Error bounds on the dipole moment μ_z of 3,4-dimethylenepyrrole

3,4-Dimethylenepyrrole, C₆H₇N, is the planar ring NH–CH–C(CH₂)–C(CH₂)–CH, numbered 1 to 5 in that order, with C6 on C3 and C7 on C4. The ring atoms lie on a circle in the yz plane, with z pointing from its centre to N1 and numbers increasing from +z towards +y, and outside bonds are radial (120° angles within substituents). Its bonds, and their symmetric copies, are N1–C2 = 1.35, C2–C3 = 1.44, C3–C4 = 1.51, C3–C6 = 1.36, N–H = 1.01 and C–H = 1.09 Å. Ĥ is the Coulomb Hamiltonian of 8 π electrons (42 more are frozen) in 7 orbitals: π₁² π₂² π₃² π₄² of Hartree–Fock (RHF) in cc-pVDZ, and the 3 virtual π combinations closest to the STO-3G space. Its rounded integrals define a finite-basis problem, not the continuum one. Energies are in mEh, with totals counted from E(RHF) = −285.624 Eh. The Fock levels are π₁ −580 (50% on N1), π₂ −407 (25% each on C3 and C4), π₃ −360, π₄ −199 (29% each on C2 and C5), π₅ 143 (24% each on C6 and C7), π₆ 327 (20% each on C2 and C5) and π₇ 425 (32% each on C3 and C4). Percentages are uncertified weights of orbitals on atoms and, below, of vectors in excitations i → a of the RHF determinant (only the largest are listed).

ψ is the lowest of 254 ¹A₁ states (in C₂v), and A is the dipole moment μ_z, Σqz over all charges q, about the centre of nuclear charge (in D). Operators are projected on these states. Atomic orbitals are the valence STO-3G functions, projected on the active orbitals and Löwdin-orthogonalized. Enclose ⟨A⟩ in ψ from the means E, a and standard deviations σ, Δ of Ĥ, A in trial states φ: configuration interaction truncated by excitation rank. A sharp floor under the second level may be used. Bounds are rounded outwards. Widths are taken from the printed bounds; other table entries, intermediate steps and diagnostics use unrounded values.

As an exception, ratios quoted in the text come from the printed numbers. Bounds on sin θ and the margin after ± are rounded up, and the worst-case cos θ down.

The one-electron matrix of A has the rounded eigenvalues −8.42, −4.93, −4.83, 1.94, 2.03, 6.97, 7, and the frozen electrons add 7.83. Filling the unrounded ones from either end with 4 pairs gives A₋ = −24.7 ≤ A ≤ A₊ = 43.8. Shell by shell, RHF gives 7.835 (frozen electrons) − 2×5.611 (π₁) + 2×1.726 (π₂) + 2×1.453 (π₃) − 2×0.071 (π₄) ≈ 2.83. The determinant's Δ² = 2×3.61² (π₂ → π₅) + 2×3.16² (π₄ → π₇) + 2×0.690² (π₁ → π₅) + … ≈ 6.90², and its σ² = 249² is 12% π₃ π₄ → π₅ π₆, 8.6% π₄² → π₅² and 7.6% π₂ π₃ → π₆ π₇. The second ¹A₁ level (34% π₄² → π₅²), rounded down, is β = 133. A verified Cholesky factorization of Ĥ − β plus a rank-one term proves that only ψ lies below it (this step needs the whole matrix, and is not timed below).

Write ψ = φ cos θ + χ sin θ, with χ ⊥ φ. Any admixture of levels above β adds to the spread of φ's energy, so (Temple, Eckart) tan θ ≤ σ/(β − E), which for CISD is 91.26/(133 + 83.7): at worst, sin θ = 0.389 and cos θ = 0.9212. If B ⪰ 0 has mean b in φ, Cauchy–Schwarz gives ⟨B⟩ ≥ ⟨ψ|B|φ⟩²/b ≥ (b cos θ − Δ sin θ)²/b for a positive bracket (Weinhold). Here a = 2.55 and Δ = 5.930. For B = A + 24.7 the bracket is 27.25×0.9212 − 5.930×0.389 = 22.80, so ⟨A⟩ ≥ −24.7 + 22.80²/27.25 ≈ −5.7. For B = 43.8 − A the bracket is 41.25×0.9212 − 5.930×0.389 = 35.69, so ⟨A⟩ ≤ 43.8 − 35.69²/41.25 ≈ 13. Without Δ, the bound a ± (A₊ − A₋) sin θ = 2.55 ± 26.6 is 2.9 times as wide.

The same steps for each trial state, with the milliseconds taken to find it, give:
φ | dimension | ms | E | σ | a | Δ | sin θ ≤ | lower | upper
RHF | 1 | <0.1 | 0.0 | 249 | 2.83 | 6.90 | 0.883 | −23.0 | 39.6
CISD | 49 | 0.2 | −83.7 | 91.3 | 2.55 | 5.93 | 0.389 | −5.7 | 12.9
CISDT | 131 | 0.5 | −84.5 | 87.3 | 2.54 | 5.91 | 0.373 | −5.2 | 12.3
CISDTQ | 218 | 1 | −90.1 | 14.6 | 2.48 | 5.79 | 0.0656 | 1.6 | 3.5
CISDTQ5 | 248 | 2 | −90.1 | 13.3 | 2.47 | 5.79 | 0.0594 | 1.6 | 3.4

Every interval contains the RHF value, 2.83, so the direction of the correlation shift is not decided. ⟨A⟩ is positive, as CISDTQ is the first to prove. The width at CISDTQ5 is 5.1 times 0.353, the distance from RHF's 2.826 to the uncertified true 2.473.

Diagonalization (uncertified) gives E₀ = −90.18 and ⟨A⟩ = 2.473, and locates the slack. For some of the trial states, the table compares the bound on sin θ that an exact E₀ would allow with the true value, and then shows what the error χ is made of and how much it changes ⟨A⟩:
φ | E − E₀ | Eckart's √((E − E₀)/(β − E₀)) | true sin θ | χ | unsigned cosine of χ and (A − a)φ | linear term, sin 2θ ⟨χ, Aφ⟩ | ⟨A⟩ − a
CISD | 6.4 | 0.17 | 0.078 | 71% quadruples | 0.076 | −0.070 | −0.077
CISDT | 5.6 | 0.16 | 0.071 | 86% quadruples | 0.068 | −0.057 | −0.065
CISDTQ | 0.098 | 0.021 | 0.0069 | 70% 6-fold excitations | 0.029 | −0.0023 | −0.0024
CISDTQ5 | 0.076 | 0.019 | 0.0058 | 97% 6-fold excitations | 0.021 | −0.0014 | −0.0015

At CISDT, the bound on sin θ is 5.3 times the truth: it allows for an error only 223 above E₀, while the root-mean-square excitation is 1230. For CISDT, (A − a)φ is 86% singles and χ mainly quadruples, and taking the two as parallel overstates the linear term 15-fold.

With CISDTQ5's sin θ ≤ 0.0594, other observables are bounded too:
observable | range | RHF | a | Δ | lower | upper
number of promoted electrons, the total occupation of the orbitals that RHF leaves empty | [0, 6] | 0 | 0.30 | 0.739 | 0.21 | 0.41
C4–C5 π bond order, ½(u†v + v†u) summed over spin, for their atomic p_x orbitals u and v, averaged over its C₂v images | [−1, 1] | 0.424 | 0.422 | 0.377 | 0.372 | 0.469